A wire network of eight cells at flux 1/2 per square

· · 1 1 ·
· 2 1 3 ·
4 5 5 3 6
7 8 5 3 ·

Equal digits mark the unit squares of one cell, and thin wires follow the cells' outlines. With f = 1/2 flux quanta per square, bound the lowest eigenvalue λ of (−i d/ds − a)², where a is the vector potential along a wire and junctions are Kirchhoff. In a superconductor, λ sets the Little–Parks shift of Tc.

Bounds are rounded outwards (lower ones down, upper ones up). Percentages come from the printed bounds.

From the picture's lower left corner, the junctions are at A(2, 3), B(4, 3), C(1, 2), D(2, 2), E(3, 2), F(4, 2), G(0, 1), H(1, 1), I(4, 1), J(1, 0), K(2, 0), L(3, 0). A ring of length P whose flux is δ from an integer costs at least (2πδ/P)². Share out each wire's kinetic energy among rings:

cells enclosed | wires | P | flux | level | share | share×level ≥
1 | AB AD BE DE | 8 | 3/2 | π²/64 | 1/2 | 0.0771
2 | AC AD CD | 4 | 1/2 | π²/16 | 1/2 | 0.3084
3 | BE BF EL FI IL | 8 | 3/2 | π²/64 | 1/2 | 0.0771
5 | CD CH DE EL HK KL | 8 | 3/2 | π²/64 | 1/2 | 0.0771
6 | FI FI′ | 4 | 1/2 | π²/16 | 1/2 | 0.3084
7 | GH GJ HJ | 4 | 1/2 | π²/16 | 1/2 | 0.3084
4, 7, 8 | CG CH GJ HK JK | 8 | 3/2 | π²/64 | 1/2 | 0.0771
1, 2, 3, 4, 5, 6, 8 | AB AC BF CG FI′ GH HJ IL JK KL | 18 | 13/2 | π²/324 | 1/2 | 0.0152

No wire's shares may exceed 1 in all, and each wire collects share×level from every ring through it. The phase θ is for later.

wire | cells beside it | ℓ | θ = 2πf∫x dy | share used | cost per probability
AB | 1 | 4 | −2π | 1 | 0.0771 + 0.0152 = 0.0923
AC | 2 | 2 | −π | 1 | 0.3084 + 0.0152 = 0.3236
AD | 1, 2 | 1 | −2π | 1 | 0.0771 + 0.3084 = 0.3855
BE | 1, 3 | 2 | −3π | 1 | 0.0771 + 0.0771 = 0.1542
BF | 3 | 1 | −4π | 1 | 0.0771 + 0.0152 = 0.0923
CD | 2, 5 | 1 | 0 | 1 | 0.3084 + 0.0771 = 0.3855
CG | 4 | 2 | 0 | 1 | 0.0771 + 0.0152 = 0.0923
CH | 4, 5 | 1 | −π | 1 | 0.0771 + 0.0771 = 0.1542
DE | 1, 5 | 1 | 0 | 1 | 0.0771 + 0.0771 = 0.1542
EL | 3, 5 | 2 | −6π | 1 | 0.0771 + 0.0771 = 0.1542
FI | 3, 6 | 1 | −4π | 1 | 0.0771 + 0.3084 = 0.3855
FI′ | 6 | 3 | −5π | 1 | 0.3084 + 0.0152 = 0.3236
GH | 4, 7 | 1 | 0 | 1 | 0.3084 + 0.0152 = 0.3236
GJ | 7 | 2 | 0 | 1 | 0.3084 + 0.0771 = 0.3855
HJ | 7, 8 | 1 | −π | 1 | 0.3084 + 0.0152 = 0.3236
HK | 5, 8 | 2 | −2π | 1 | 0.0771 + 0.0771 = 0.1542
IL | 3 | 2 | −4π | 1 | 0.0771 + 0.0152 = 0.0923
JK | 8 | 1 | 0 | 1 | 0.0771 + 0.0152 = 0.0923
KL | 5 | 1 | 0 | 1 | 0.0771 + 0.0152 = 0.0923

The cheapest wire bounds the whole, so λ ≥ 0.0923, set by AB, BF, CG, IL, JK and KL. From above, London's trial state has constant modulus. If its phase winds (2, 0, 1, 0, 2, 1, 1, 0) times around the cells, its loop currents 2πj obey Kirchhoff's equations, with lengths as resistances and winding − flux as the source:

8j₁ − j₂ − 2j₃ − j₅ = 2 − 3/2
−j₁ + 4j₂ − j₅ = −1/2
−2j₁ + 8j₃ − 2j₅ − j₆ = 1 − 3/2
4j₄ − j₅ − j₇ = −1/2
−j₁ − j₂ − 2j₃ − j₄ + 8j₅ − 2j₈ = 2 − 3/2
−j₃ + 4j₆ = 1 − 1/2
−j₄ + 4j₇ − j₈ = 1 − 1/2
−2j₅ − j₇ + 4j₈ = −1/2

Thus j ≈ (0.03958, −0.11396, −0.03699, −0.10575, 0.00459, 0.11575, 0.07241, −0.10460), and Σj×(right side) ≈ 0.2968. Times 4π², over the total length 31, this gives λ ≤ 0.3780. The windings (2, 0, 1, 1, 1, 1, 0, 1) give the next-lowest value, 0.4040.

Solving on each wire gives an exact count. The levels below k² number Σ⌊kℓ/π⌋ plus the negative pivots of the Hermitian matrix with diagonal Σ cot kℓ and off-diagonals −Σexp(iθ)/sin kℓ.

Here every kℓ is below π, so only the pivots count.

k | pivots, A to L | count
0.4706 | 2.37, 1.91, 4.59, 3.22, 1.76, 0.604, 2.98, 4.54, 0.373, 3.19, 3.45, 0.0097 | 0
0.4707 | 2.37, 1.91, 4.58, 3.21, 1.76, 0.600, 2.97, 4.54, 0.355, 3.17, 3.45, −0.034 | 1

The count gives 0.221464 ≤ λ ≤ 0.221559. The rings reach 42% of that upper bound, and London's exceeds it by 71%.

The three methods at this and other fields:

flux f | rings' bound, best shares | λ | London's bound | windings
1/16 | 0.0269 | 0.0584 to 0.0585 | 0.0615 | (0, 0, 0, 0, 0, 0, 0, 0)
1/8 | 0.0542 | 0.101 to 0.102 | 0.119 | (0, 0, 0, 0, 1, 0, 0, 0)
3/16 | 0.0615 | 0.124 to 0.125 | 0.147 | (1, 0, 0, 0, 1, 0, 0, 0)
1/4 | 0.0518 | 0.108 to 0.109 | 0.147 | (1, 0, 1, 0, 1, 0, 0, 0)
3/8 | 0.0686 | 0.145 to 0.146 | 0.323 | (1, 0, 1, 0, 2, 0, 1, 0)
1/2 | 0.0992 | 0.221464 to 0.221559 | 0.378 | (2, 0, 1, 0, 2, 1, 1, 0)